Sums of squares for the gap of a qubit chain with a matrix-product ground state

On an infinite chain with the states |0⟩, |1⟩, Ω has amplitudes ⋯A(s₁)A(s₂)⋯, where
A(0) = [[2,0,0], [0,0,0], [0,0,1]]
A(1) = [[0,1,0], [0,0,1], [1,0,0]]
In H = Σhᵢ, each h = 2P₁ + 3P₂ + 2P₃ acts on 4 adjacent sites. The P's project on the spans of these vectors:
P₁: |0111⟩ − |1110⟩; 9|0000⟩ − 32|0111⟩ + 28|1011⟩ − 14|1101⟩ − 33|1110⟩
P₂: 2|0010⟩ − |0100⟩; 2|0001⟩ − 11|0010⟩ − 23|0100⟩ + 16|1000⟩ − 16|1111⟩
P₃: 2|0011⟩ − |0101⟩ − 4|0110⟩; 4|0101⟩ − 2|1001⟩ + |1010⟩; |0110⟩ + 4|1010⟩ − 2|1100⟩
Bound the bulk gap Δ.

All bounds are rounded outwards (lower ones down, upper ones up). The percentage width comes from the printed bounds, as does the percentage after “at least”, which is rounded down.

The entries of A(s₁)A(s₂)A(s₃)A(s₄) give the 4-site states that occur in Ω:
(1,1): 16|0000⟩ + 2|0111⟩ + |1101⟩ + 2|1110⟩
(1,2): 8|0001⟩ + |1111⟩
(1,3): 4|0011⟩ + 2|0110⟩ + |1100⟩
(2,1): |1001⟩ + 2|1010⟩ + 4|1100⟩
(2,2): |1011⟩ + 2|1101⟩
(2,3): |1000⟩ + |1111⟩
(3,1): |0001⟩ + 2|0010⟩ + 4|0100⟩ + 8|1000⟩ + |1111⟩
(3,2): |0011⟩ + 2|0101⟩ + 4|1001⟩
(3,3): |0000⟩ + |0111⟩ + 2|1011⟩ + |1110⟩
They span 9 of 16 dimensions. Products of length 4 span all 3×3 matrices and 5 sites have exactly 9 zero-energy states. So on any longer stretch those differ only by their end indices, and Ω is the infinite chain's only one.

The transfer map E(X) = ΣA(s)XA(s)ᵀ is [[4,1,0], [0,0,1], [1,0,1]] on X₁₁,X₂₂,X₃₃ and [[0,1,0], [0,0,1], [1,0,2]] on X₁₂,X₂₃,X₃₁ (likewise transposed). From (x³ − 2x² − 1)²(x³ − 5x² + 4x − 1) = 0 its top eigenvalue is λ = 4.080, with left eigenvector L = diag(1, 0.2451, 0.07960) and right R = diag(1, 0.07960, 0.3247). The next in modulus is 2.21, so the correlation length is 1.63.

One site has density matrix [[0.944,0], [0,0.0560]]. A single mode Σₓe^(ikx)(Oₓ − ⟨O⟩)Ω is orthogonal to Ω, so Δ is at most its energy f/S, where f and S are the Fourier sums over all x of ⟨O₀†HOₓ⟩ and of the connected Cₓ = ⟨O₀†Oₓ⟩. Cₓ and S come from unrounded values. Leaving out each O that repeats a bound:
O | ⟨O⟩ | C₀, C₁, C₂ | f | k | S | Δ ≤
|0⟩⟨0| | 0.944 | 0.0529, 0.0300, 0.0154 | 0.189 + 0.151 cos k + 0.0748 cos 2k − 0.00338 cos 3k | 0 | 0.151 | 2.73
|0⟩⟨1| | 0 | 0.0560, 0.00915, 0.0136 | 0.228 − 0.0967 cos k + 0.0359 cos 2k + 0.0306 cos 3k | 0 | 0.168 | 1.18
|1⟩⟨0| | 0 | 0.944, 0.00915, 0.0136 | 4.793 − 2.348 cos k − 0.7571 cos 2k − 0.01422 cos 3k | 0 | 1.056 | 1.59
Optimizing a plane wave of one tensor B that replaces the A's on 1, 2, 3, 4, 5, 6 sites (9, 18, 36, 72, 144, 288 parameters, 0.6 s) gives Δ ≤ 0.739, 0.739, 0.738, 0.737, 0.737, 0.737 at k = 0.

Lower bounds. Let εₘ be the least nonzero level of m consecutive terms with open ends. Terms more than 3 apart commute, so their products are ≥ 0, and ‖h‖ ≤ 3. Squaring the block and adding its translates, as Knabe did, then gives Δ ≥ (mεₘ − 3² × 3)/(m − 3), which no length below makes positive. More flexibly, a semidefinite program makes Σᵢⱼhᵢhⱼ/(m − |i − j|) − γΣhᵢ/m + Y⊗1 − 1⊗Y ≥ 0 on the block, where Y acts on the excited states of m − 1 terms, within each class of strings that they connect. Over all translates Y cancels and only distant products are missing, so H² ≥ γH and Δ ≥ γ.
m | largest matrix | εₘ ≥ | unknowns in Y | γ | seconds
4 | 43 | 0.7254 | 532 | 0.676 | 0.2
5 | 86 | 0.7837 | 2420 | 0.707 | 4
6 | 171 | 0.7732 | – | not run | 0.05
7 | 342 | 0.7675 | – | not run | 0.2

What mattered at m = 4. Each version of that inequality is limited by a worst block state (uncertified), whose products at distance 0, 1, … add up to about the best γ, in units of its energy. With Y = 0 it has 34, 22, 13, 31% of its energy on successive terms, whereas Y forces equal shares.
version | % of its energy in the leading parts of h | products by distance | γ
Y = 0 | P₃: 36, P₂: 34, P₁: 30 | 2.341, −0.806, 0.129, −2.840 | none
full | P₃: 66, P₂: 30, P₁: 4 | 2.302, −0.010, −0.665, −0.951 | 0.676
The best trial state puts 4, 33, 63% of its energy in P₁, P₂, P₃.

So 0.707 ≤ Δ ≤ 0.737, a width of 4.1% of the upper bound. The level ε₇ exceeds Δ by at least 4.1%. A ring of 14 sites has gap 0.735 (uncertified).